Boundary terms in a cluster bound for the Hubbard model on a chain with hexagons and five sites per cell at n = 1

Spin-½ electrons move on an infinite one-dimensional lattice with sites A, B, C, D and E in each cell. Each cell's bonds, with the far end's cell offset in brackets, are of four types:
  α: A–B, E–B(1)
  β: A–E
  γ: B–D
  δ: C–E, A–C(1)
Coordination numbers are 3 for A, B and E, 2 for C, and 1 for D.

  H = −Σ_bonds t T_ij + Σ_sites (U/2) q_i²,

with T_ij = Σ_σ (c†_iσ c_jσ + h.c.) and q_i = n_i − 1. Here t = 1 and U = 8. There is n = 1 electron per site, and e is the ground-state energy per site.

Take the cluster A0 E0 A1 B1 C1 D1, with sites numbered 1 to 6 in that order. Sites are named by position, so B1 is site B of cell 1. Which equalities between the means of equivalent operators raise its lower bound on e most, once the weights of H's own terms are optimized?

Bounds are rounded outwards (lower ones down, upper ones up). Gaps and percentages come from the printed numbers.

Averaging a ground state over the lattice's symmetries keeps its energy and gives equivalent terms equal means. The equivalent sites are A ~ E. So if a cluster operator h has the same total coefficient, for each type of term, as one cell of H, then 5e = ⟨h⟩, which is at least the lowest level λ of h over all sectors of particle number and Sᶻ. Particle–hole symmetry makes a chemical potential unnecessary. A cluster's means refer to the lowest state of h, or to a mixture if there are several. The cluster has the bonds α 24 34, β 12, γ 46, δ 15. Equal weights give
  h = −(T_12 + T_24 + T_34 + T_46) − 2 T_15 + (8/3)(q_1² + q_2² + q_3²) + 4(q_4² + q_5² + q_6²),
and e ≥ −0.6259. The largest sector has 400 states. Some of the means that should agree are (uncertified)
  q_1² 0.200, q_2² 0.085, q_3² 0.054;
  T_24 0.690, T_34 0.721.
The optimized weights round to
  h = −1.17 T_24 − 0.83 T_34 − T_12 − T_46 − 2 T_15 + 6.04 q_1² + 2.11 q_2² − 0.15 q_3² + 4 q_4² + 4 q_5² + 4 q_6².
With 0, 1, 2, … electrons the lowest levels are about 20.00, 12.58, 7.22, 2.88, −0.93, −2.871, −2.870, −2.871, −0.93, 2.88, 7.22, 12.58, 20.00. The proved minimum gives e ≥ −2.8710/5 = −0.5742. A separate certificate, not shown, has less rounded coefficients, and its own minimum over all particle numbers gives −0.5740.

Upper bounds come from trial states. Uncorrelated sites, filled at random so as to minimize just the on-site terms, have energy 0. A Hartree–Fock state in a doubled cell (local spins up to 0.48, hardly any net spin) gives e ≤ −0.2924. Matrix-product states of bond dimension 16, 40 and 100 give e ≤ −0.3513, −0.3639 and −0.3651. A gap is the distance from a lower bound to −0.3651, relative to the energy 0.3651 gained over the uncorrelated sites.

If operators F and G are equivalent in the lattice, a multiple of F − G may be added to h, and the best one forces ⟨F⟩ = ⟨G⟩. We write S_i for the spin at i, X_ij = Σ_σ (c†_iσ c_jσ + h.c.)(n_i,−σ − ½), S_ij = ½ c†_i σ c_j + h.c. (σ being the Pauli matrices) and R_kij = c†_k↑ c†_k↓ (c_i↓ c_j↑ + c_j↓ c_i↑) + h.c. For the five types of operator whose means disagree most, among simple ones on up to three orbitals, imposing just the most violated relation gives
  X_25 − X_35, with mean 0.092: e ≥ −0.5678;
  S_3·S_4 − S_2·S_4, with mean 0.067: e ≥ −0.5728;
  S_6·S_35 − S_6·S_25, with mean 0.062: e ≥ −0.5695;
  S_2·S_35 − S_3·S_25, with mean 0.054: e ≥ −0.5667;
  S_4·S_25 − S_4·S_35, with mean 0.052: e ≥ −0.5726.
Each step below makes such trials and keeps the best, reoptimizing all coefficients. An arrow is a translation, and ~ another symmetry.
step | F | G | their sites | ⟨F⟩, ⟨G⟩ before | both after | lower bound | its rise as a share of the starting gap
1 | S_2·S_35 | S_3·S_25 | E0 A1 C1 ~ A1 E0 C1 | 0.008, −0.046 | −0.016 | −0.5667 | 3.5%
2 | S_3·S_4 | S_2·S_4 | A1 B1 ~ E0 B1 | −0.312, −0.380 | −0.350 | −0.5650 | 0.8%
3 | S_6·S_35 | S_6·S_25 | D1 A1 C1 ~ D1 E0 C1 | −0.008, −0.029 | −0.020 | −0.5642 | 0.4%
4 | X_52 | X_53 | C1 E0 ~ C1 A1 | 0.009, −0.037 | −0.010 | −0.5627 | 0.7%
5 | X_25 | X_35 | E0 C1 ~ A1 C1 | 0.058, 0.014 | 0.040 | −0.5602 | 1.2%
6 | S_4·S_35 | S_4·S_25 | B1 A1 C1 ~ B1 E0 C1 | 0.082, 0.039 | 0.058 | −0.5583 | 0.9%
7 | S_3·S_6 | S_2·S_6 | A1 D1 ~ E0 D1 | 0.206, 0.191 | 0.199 | −0.5581 | 0.1%
8 | R_325 | R_235 | A1 E0 C1 ~ E0 A1 C1 | 0.001, −0.003 | −0.001 | −0.5580 | 0.05%
9 | q_3 T_25 | q_2 T_35 | A1 E0 C1 ~ E0 A1 C1 | 0.002, −0.004 | −0.001 | −0.5579 | 0.05%

At step 5 the largest mismatch, 0.058 between S_3·S_6 and S_2·S_6, would have gained 0.0004, against 0.0025 for the one kept.

Optimizing the weights of H's terms imposes 3 relations and gives −0.5740. Whole families, with P_ij = c†_i↑ c†_i↓ c_j↓ c_j↑ + h.c. and Y_ij = Σ_σ (c†_iσ c_jσ + h.c.)(n_i,−σ − n_j,−σ)², add to that:
family | more relations | lower bound | share of that gap closed
+ X_ij | 5 | −0.5650 | 4.3%
+ S_k·S_ij | 7 | −0.5651 | 4.3%
+ q_k² T_ij | 5 | −0.5703 | 1.8%
+ q_k² S_i·S_j | 12 | −0.5716 | 1.1%
+ R_kij | 7 | −0.5717 | 1.1%
+ S_i·S_j | 3 | −0.5717 | 1.1%
+ q_k T_ij | 7 | −0.5720 | 1.0%
+ P_ij | 3 | −0.5723 | 0.8%
+ q_i q_j | 3 | −0.5725 | 0.7%
+ q_i² q_j² | 3 | −0.5726 | 0.7%
+ the families on up to two orbitals together | 18 | −0.5636 | 5.0%
+ the families on up to three orbitals together | 56 | −0.5578 | 7.8%
The first eight families' largest mismatches at the optimized weights are X_25 0.072 against X_35 −0.020; S_6·S_35 0.013 against S_6·S_25 −0.049; q_3² T_45 −0.010 against q_2² T_45 −0.050; q_5² S_3·S_4 −0.036 against q_5² S_2·S_4 −0.043; R_325 0.012 against R_235 −0.006; S_3·S_4 −0.319 against S_2·S_4 −0.386; q_3 T_25 0.012 against q_2 T_35 −0.006; P_34 0.081 against P_24 0.071.
The family Y_ij, with one relation, gains next to nothing alone and has no row. The last row took 2 s from a warm start, and the nine chosen relations reach 99.4% of its gain over their starting point.

The gap 0.1927 of the best bound splits among the terms of H by the difference of their uncertified means:
term | coefficient per site | mean in the bound | in the best trial state | part of the gap
q_i² on A and E | 1.6 | 0.1171 | 0.0965 | −0.0330
q_i² on B | 0.8 | 0.1740 | 0.0972 | −0.0614
q_i² on C | 0.8 | 0.1137 | 0.0742 | −0.0316
q_i² on D | 0.8 | 0.0339 | 0.0462 | 0.0098
T_ij on α bonds | −0.4 | 0.9260 | 0.4703 | 0.1823
T_ij on β bonds | −0.2 | 0.1889 | 0.5636 | −0.0749
T_ij on γ bonds | −0.2 | 0.4889 | 0.7427 | −0.0508
T_ij on δ bonds | −0.4 | 1.2411 | 0.6103 | 0.2523

Result: −0.5578 ≤ e ≤ −0.3651, a gap of 53%. The lower bound comes from adding the families on up to three orbitals together, by a separate certificate that is not shown. The best mean-field energy found, −0.2924, is too high by 0.0727 to 0.2654.